Five protons in the 0h11/2 shell with a schematic force: bounds on the ground state

Five protons occupy one j = 11/2 orbit, a finite basis of 12 states. In MeV,
H = 2 n₀ − 2 n₂ − 3 n₆ + n₈ − n₁₀,
where n_J counts the pairs of angular momentum J = 0, 2, …, 10. Bound E, the lowest of the 49 levels with any total spin I.

After allowing for any numerical error, bounds are rounded outwards (lower ones down, upper ones up), and the certificate's collected terms down. Gaps and percentages come from the printed numbers.

⟨H⟩ depends only on the mean n_J ≥ 0, so minimizing it under any conditions that every state obeys bounds E from below. There are 5·4/2 = 10 pairs, so E ≥ 10·(−3) = −30. That minimum has n₆ = 10.

The square of the rank-k multipole operator (k = 1, …, 11) can't be negative. Recoupled into pairs, it is G_k = 5 + 2 Σ R_k(J) n_J ≥ 0, with R_k(J) = −12{11/2 11/2 J; 11/2 11/2 k} (a 6j symbol). With v particles unpaired (the seniority), the quasi-spin Casimir gives n₀ = (5 − v)(9 − v)/24. The levels divide into 1 with v = 1, 14 with v = 3 and 34 with v = 5, so n₀ ≤ 4/3.

Of these 12 inequalities the minimum violates five. Each step imposes the violated one that raises the bound most. Only the closest runners-up are named, and bounds come from the unrounded minima.
1. G₁ = 5 − (286 n₀ + 262 n₂ + 206 n₄ + 118 n₆ − 2 n₈ − 154 n₁₀)/143 is −3.25 there. Imposing G₁ ≥ 0 gives E ≥ −26.59, at n₆ ≈ 8.29 and n₁₀ ≈ 1.71. In its place, G₅ (which was −1.8) would give −27.42, G₉ (which was −2.8) would give −28.26 and G₈ (which was −0.49) would give −29.04.
2. G₅ = 5 − (14586 n₀ − 102 n₂ − 5695 n₄ + 4953 n₆ − 2445 n₈ + 4851 n₁₀)/7293 is −1.77 there. Imposing G₅ ≥ 0 gives E ≥ −22.18, at n₄ ≈ 1.207, n₆ ≈ 6.693 and n₁₀ ≈ 2.100. In its place, G₉ (which was −1.4) would give −25.10.
3. G₉ = 5 − (646646 n₀ − 260338 n₂ + 35853 n₄ + 250705 n₆ + 53767 n₈ + 1859 n₁₀)/323323 is −0.336 there. Imposing G₉ ≥ 0 gives E ≥ −22.12, at n₂ ≈ 0.2165, n₄ ≈ 1.103, n₆ ≈ 6.499 and n₁₀ ≈ 2.181.
Now all 12 hold. For a certificate, subtract the conditions with rounded multipliers, collect terms, and give all 10 pairs the lowest coefficient:
H ≥ H − 0.952 G₁ − 2.36 G₅ − 0.203 G₉
≥ −17.5750 + 9.0300 n₀ − 0.4523 n₂ − 0.4490 n₄ − 0.4543 n₆ + 0.2292 n₈ − 0.4543 n₁₀
≥ −17.5750 − 10·0.4543 ≥ −22.12.
Leaving out one group at a time, the linear program falls to −29.04 without the odd-rank G_k, and can spare seniority or the even-rank G_k.

Trial states in this sector bound E from above. The one of seniority 1, with n_J ≈ 1.33, 0.67, 1.20, 1.73, 2.27, 2.80, gives E ≤ −4.39. The best vector in 49 determinants (9 ms), with n_J ≈ 1×10⁻⁶, 1.76, 1.08, 3.44, 0.91, 2.82, gives E ≤ −15.75. The best vector's excess of 6.37 MeV over −22.12 comes from the certificate's terms (multiplier times value in the unrounded state), led by 2.36·1.96 for G₅ (72.6%), 0.203·3.46 for G₉ (11.0%), 0.6835·0.905 for n₈ (9.7%) and 0.952·0.441 for G₁ (6.6%).

For O of the form a†a†a† (T1) or a†a†a (T2), the three-body terms of O†O + OO† ≥ 0 cancel, which leaves 28 matrix conditions on the n_J, of size ≤ 6. Step 3 violates 15, above all T2 at rank 7/2. That one implies −124 n₀ + 186 n₂ + 133 n₄ − 58 n₆ + 60 n₈ − 23 n₁₀ ≥ 0, where step 3 has −240, and this cut alone gives −21.66. With all 28, a minimum (uncertified) has n_J ≈ 0, 1.57, 0.92, 4.39, 0.48, 2.64.
conditions | E ≥ | gap | time
sum rules | −30.00 | 178% | <1 ms
linear program | −22.12 | 79% | 1 ms
+ T1 | −19.86 | 51% | 20 ms
+ T2 | −18.48 | 34% | 50 ms
Gaps to the upper bound are shares of the 8.02 MeV of binding below −7.73, the mean energy of all states. So −18.48 ≤ E ≤ −15.75 MeV, with the lower bound from the T2 row, whose own certificate isn't printed.

At fixed I, Σ J(J + 1) n_J is fixed too, and each spin gets its own two lower bounds and upper bound. Here are eight of them.
I | levels | linear program | + T1, T2 | E ≤
1/2 | 1 | −22.10 | −18.48 | −6.64
3/2 | 2 | −22.02 | −18.44 | −11.31
5/2 | 3 | −21.88 | −18.30 | −14.05
7/2 | 4 | −21.70 | −18.09 | −15.75
9/2 | 4 | −21.46 | −17.82 | −10.84
11/2 | 5 | −21.15 | −17.49 | −15.46
13/2 | 4 | −20.78 | −17.09 | −13.38
15/2 | 5 | −20.34 | −16.63 | −11.20
The ground state lies at or below −15.75. Run on all 17 possible spins, listed or not, the linear program leaves I ≤ 27/2 for it, the least bound among the rest being −15.14 at I = 29/2. Adding T1 and T2 leaves I ≤ 17/2, the least bound among the rest being −15.52 at I = 19/2.